Onsager's bound for 59 line charges in a round harmonic trap

59 classical line charges (or point vortices) move in a plane: 3 of kind A (charge q = 1, stiffness s = 1), 50 of kind B (charge q = 1, stiffness s = 3), 2 of kind C (charge q = 3, stiffness s = 4) and 4 of kind D (charge q = 1, stiffness s = 6). A pair at distance r has the energy −qq′ ln r, and the trap gives each particle qsρ²/2, where ρ is its distance from the centre. Enclose the lowest energy E₀.

Bounds are rounded outwards (lower ones down, upper ones up). Percentage gaps come from the printed bounds.

Onsager's idea is to smear each charge over a disc of radius a. By Newton's theorem that can only lower the repulsions, and it adds the self-energy q²(1/8 − ½ ln a). The result is a charged fluid, whose energy is convex in its density, so it can't lie below the fluid's equilibrium.

The fluid. A layer that encloses the charge y balances at ρ² = y/s, and adds (y/2)(1 − ln(y/s)) per unit charge, whose integral is y²(3/8 − ¼ ln(y/s)). Stiffer kinds lie inside, with empty gaps between them.
kind | y | ρ | energy
D | 0 to 4 | 0 to 0.816 | 7.62
C | 4 to 10 | 1 to 1.581 | 8.59
B | 10 to 60 | 1.826 to 4.472 | −1353.56
A | 60 to 63 | 7.746 to 7.937 | −287.74
The total is −1625.09.

Smearing also raises a particle's trap energy by (1/4)qsa². The two costs are least at a² = q/s, when the disc has the fluid's density, and then total q²(3/8 − ½ ln a). The table uses the unrounded a.
kind | a | cost each | cost in all
A | 1 | 0.375 | 1.13
B | 0.5774 | 0.64965 | 32.48
C | 0.866 | 4.02228 | 8.04
D | 0.4082 | 0.82294 | 3.29
Subtracting 44.94 gives E₀ ≥ −1670.03.

The best of 300 numerical descents gives −1670.03 ≤ E₀ ≤ −1665.39. Its particles lie at these ρ:
kind | fluid | crystal | 2a | median distance to the nearest particle of any kind
A | 7.75–7.94 | 3 at 7.80 | 2.00 | 3.89
B | 1.83–4.47 | 8 at 1.99–2.18, 18 at 2.73–3.14, 24 at 3.84–4.06 | 1.15 | 0.99
C | 1.00–1.58 | 2 at 1.19–1.20 | 1.73 | 1.20
D | 0.00–0.82 | 1 at 0.002, 3 at 0.72–0.75 | 0.82 | 0.73

Overlapping discs account for 1.1% of the gap (uncertified, from unrounded values): 85 BB pairs within 1.15, the closest at 0.95 (1.1%); 6 CD pairs within 1.27, the closest at 1.20 (under 0.1%) and 4 DD pairs within 0.82, the closest at 0.72 (under 0.1%). The rest is the smeared crystal's energy above the fluid's. Relative to Σq² = 75, the gap is 6.2%. Other shapes, each at its best size, do no better:
smearing | lower bound | gap
hollow rings | −1673.66 | 11%
Gaussian clouds | −1671.48 | 8.1%
discs of one radius, 0.611 | −1671.70 | 8.4%